The order of levels in a quadratic-plus-quartic potential in three dimensions

(a) A particle in three dimensions has H = −∇² + V with V = r⁴/4 + r²/2 (ħ²/2m = 1). Let E(n, ℓ) be the level with n radial nodes and angular momentum ℓ ≥ 0. Place E(1, 1) among the nodeless levels E(0, ℓ).
(b) As in (a), with V = r⁴/2 + r²/2.
(c) As in (a), with V = 9r⁴ + r²/2.

Bounds are rounded outwards (lower ones down, upper ones up). Percentages come from the rounded numbers as printed.

(a) Sector ℓ = 1. Writing ψ = rYf(r), with Y a spherical harmonic, makes f a radial function in 5 dimensions, with ∇²f = f″ + 4f′/r and weight r⁴. The harmonic potential V₀ = 9r²/4 has levels eₙ = (3/2)(4n + 5). Since
  V − V₀ + 49/16 = r⁴/4 − 7r²/4 + 49/16 = (1/4)(r² − 7/2)² ≥ 0
min–max gives E(1, 1) ≥ 27/2 − 49/16 = 167/16.

Take φ = e^(−3r²/4) and the orthogonal χ = (r² − 5/3)φ. Matrix elements are taken as (g, Hh) = ∫(g′h′ + Vgh). Averaging over the normalized φ², ⟨rⁿ⁺²⟩/⟨rⁿ⟩ = (n + 5)/3, so ⟨r²⟩ = 5/3, ⟨r⁴⟩ = 35/9, ⟨r⁶⟩ = 35/3 and ⟨r⁸⟩ = 385/9. Then
  (φ, Hφ) = ⟨r⁴/4 + 11r²/4⟩ = 35/36 + 55/12 = 50/9
  (φ, Hχ) = ⟨r⁶/4 + 7r⁴/3 − 91r²/12⟩ = 35/12 + 245/27 − 455/36 = −35/54
  (χ, Hχ) = ⟨r⁸/4 + 23r⁶/12 − 521r⁴/36 + 779r²/36⟩ = 385/36 + 805/36 − 18235/324 + 3895/108 = 1040/81
  ‖χ‖² = ⟨r⁴ − 10r²/3 + 25/9⟩ = 35/9 − 50/9 + 25/9 = 10/9
The Ritz values solve (E − 50/9)(E − 104/9) = 245/648, so E(0, 1) ≤ 77/9 − √(3² + 245/648) = 77/9 − √12154/36 < 5.50 and E(1, 1) ≤ 77/9 + √(3² + 245/648) = 77/9 + √12154/36 < 11.62.

Sector ℓ = 2, where ψ = r²f(r) times a harmonic and the weight is r⁶. The state f = e^(−ar²/2) has ⟨rⁿ⁺²⟩/⟨rⁿ⟩ = (n + 7)/(2a), and kinetic energy 7a/2. So ⟨H⟩ = 7a/2 + 63/(16a²) + 7/(4a), which has a minimum near a = 1.44, and a = 3/2 gives E(0, 2) ≤ 21/4 + 7/4 + 7/6 = 49/6 < 8.17.

Sector ℓ = 4, where ψ = r⁴f(r) times a harmonic and the weight is r¹⁰. Here H ≥ inf U with U = V + div W − W² and div W = W′ + 10W/r. For W = 3r/2,
  div W = 33/2 and W² = 9r²/4
  U = r⁴/4 − 7r²/4 + 33/2
  U − 67/5 = r⁴/4 − 7r²/4 + 31/10 = (1/4)(r² − 7/2)² + 3/80 ≥ 0
so E(0, 4) ≥ 67/5 = 13.4.

So E(0, 2) < E(1, 1) < E(0, 4), with 10.43 ≤ E(1, 1) ≤ 11.62, a width of 20% of its numerical height above E(0, 1). These bounds don't place E(0, 3). Numerically (uncertified), E(1, 1) ≈ 11.542, E(0, 1) ≈ 5.476, E(0, 2) ≈ 8.122, E(0, 3) ≈ 10.960 and E(0, 4) ≈ 13.966.

(b) Sector ℓ = 1. Writing ψ = rYf(r), with Y a spherical harmonic, makes f a radial function in 5 dimensions, with ∇²f = f″ + 4f′/r and weight r⁴. The harmonic potential V₀ = 25r²/9 has levels eₙ = (5/3)(4n + 5). Since
  V − V₀ + 21/8 = r⁴/2 − 41r²/18 + 21/8 = (1/2)(r² − 41/18)² + 5/162 ≥ 0
min–max gives E(1, 1) ≥ 15 − 21/8 = 99/8.

Take φ = √r·e^(−r²) and the orthogonal χ = (r² − 3/2)φ. Averaging over the normalized φ², ⟨rⁿ⁺²⟩/⟨rⁿ⟩ = (n + 6)/4, so ⟨1/r²⟩ = 1, ⟨r²⟩ = 3/2, ⟨r⁴⟩ = 3, ⟨r⁶⟩ = 15/2 and ⟨r⁸⟩ = 45/2. Then
  (φ, Hφ) = ⟨r⁴/2 + 9r²/2 − 2 + 1/(4r²)⟩ = 3/2 + 27/4 − 2 + 1/4 = 13/2
  (φ, Hχ) = ⟨r⁶/2 + 15r⁴/4 − 51r²/4 + 17/4 − 3/(8r²)⟩ = 15/4 + 45/4 − 153/8 + 17/4 − 3/8 = −1/4
  (χ, Hχ) = ⟨r⁸/2 + 3r⁶ − 179r⁴/8 + 275r²/8 − 33/4 + 9/(16r²)⟩ = 45/4 + 45/2 − 537/8 + 825/16 − 33/4 + 9/16 = 21/2
  ‖χ‖² = ⟨r⁴ − 3r² + 9/4⟩ = 3 − 9/2 + 9/4 = 3/4
The Ritz values solve (E − 13/2)(E − 14) = 1/12, so E(0, 1) ≤ 41/4 − √((15/4)² + 1/12) = 41/4 − √2037/12 < 6.49 and E(1, 1) ≤ 41/4 + √((15/4)² + 1/12) = 41/4 + √2037/12 < 14.02.

Sector ℓ = 2, where ψ = r²f(r) times a harmonic and the weight is r⁶. The state f = e^(−ar²/2) has ⟨rⁿ⁺²⟩/⟨rⁿ⟩ = (n + 7)/(2a), and kinetic energy 7a/2. So ⟨H⟩ = 7a/2 + 63/(8a²) + 7/(4a), which has a minimum near a = 1.75, and a = 5/3 gives E(0, 2) ≤ 35/6 + 567/200 + 21/20 = 5831/600 < 9.72.

Sector ℓ = 4, where ψ = r⁴f(r) times a harmonic and the weight is r¹⁰. Here H ≥ inf U with U = V + div W − W² and div W = W′ + 10W/r. For W = 2r,
  div W = 22 and W² = 4r²
  U = r⁴/2 − 7r²/2 + 22
  U − 127/8 = r⁴/2 − 7r²/2 + 49/8 = (1/2)(r² − 7/2)² ≥ 0
so E(0, 4) ≥ 127/8 > 15.87.

So E(0, 2) < E(1, 1) < E(0, 4), with 12.37 ≤ E(1, 1) ≤ 14.02, a width of 22% of its numerical height above E(0, 1). These bounds don't place E(0, 3). Numerically (uncertified), E(1, 1) ≈ 13.884, E(0, 1) ≈ 6.451, E(0, 2) ≈ 9.649, E(0, 3) ≈ 13.101 and E(0, 4) ≈ 16.773.

(c) Sector ℓ = 1. Writing ψ = rYf(r), with Y a spherical harmonic, makes f a radial function in 5 dimensions, with ∇²f = f″ + 4f′/r and weight r⁴. The harmonic potential V₀ = 16r² has levels eₙ = 4(4n + 5). Since
  V − V₀ + 27/4 = 9r⁴ − 31r²/2 + 27/4 = 9(r² − 31/36)² + 11/144 ≥ 0
min–max gives E(1, 1) ≥ 36 − 27/4 = 117/4.

Take φ = √r·e^(−5r²/2) and the orthogonal χ = (r² − 3/5)φ. Averaging over the normalized φ², ⟨rⁿ⁺²⟩/⟨rⁿ⟩ = (n + 6)/10, so ⟨1/r²⟩ = 5/2, ⟨r²⟩ = 3/5, ⟨r⁴⟩ = 12/25, ⟨r⁶⟩ = 12/25 and ⟨r⁸⟩ = 72/125. Then
  (φ, Hφ) = ⟨9r⁴ + 51r²/2 − 5 + 1/(4r²)⟩ = 108/25 + 153/10 − 5 + 5/8 = 3049/200
  (φ, Hχ) = ⟨9r⁶ + 201r⁴/10 − 303r²/10 + 17/4 − 3/(20r²)⟩ = 108/25 + 1206/125 − 909/50 + 17/4 − 3/8 = −337/1000
  (χ, Hχ) = ⟨9r⁸ + 147r⁶/10 − 1309r⁴/25 + 3343r²/100 − 33/10 + 9/(100r²)⟩ = 648/125 + 882/125 − 15708/625 + 10029/500 − 33/10 + 9/40 = 20451/5000
  ‖χ‖² = ⟨r⁴ − 6r²/5 + 9/25⟩ = 12/25 − 18/25 + 9/25 = 3/25
The Ritz values solve (E − 3049/200)(E − 6817/200) = 113569/120000, so E(0, 1) ≤ 4933/200 − √((471/50)² + 113569/120000) < 15.20 and E(1, 1) ≤ 4933/200 + √((471/50)² + 113569/120000) < 34.14.

Sector ℓ = 2, where ψ = r²f(r) times a harmonic and the weight is r⁶. The state f = e^(−ar²/2) has ⟨rⁿ⁺²⟩/⟨rⁿ⟩ = (n + 7)/(2a), and kinetic energy 7a/2. So ⟨H⟩ = 7a/2 + 567/(4a²) + 7/(4a), which has a minimum near a = 4.37, and a = 4 gives E(0, 2) ≤ 14 + 567/64 + 7/16 = 1491/64 < 23.30.

Sector ℓ = 4, where ψ = r⁴f(r) times a harmonic and the weight is r¹⁰. Here H ≥ inf U with U = V + div W − W² and div W = W′ + 10W/r. For W = 5r,
  div W = 55 and W² = 25r²
  U = 9r⁴ − 49r²/2 + 55
  U − 153/4 = 9r⁴ − 49r²/2 + 67/4 = 9(r² − 49/36)² + 11/144 ≥ 0
so E(0, 4) ≥ 153/4 = 38.25.

So E(0, 2) < E(1, 1) < E(0, 4), with 29.25 ≤ E(1, 1) ≤ 34.14, a width of 26% of its numerical height above E(0, 1). These bounds don't place E(0, 3). Numerically (uncertified), E(1, 1) ≈ 33.800, E(0, 1) ≈ 15.105, E(0, 2) ≈ 22.962, E(0, 3) ≈ 31.533 and E(0, 4) ≈ 40.715.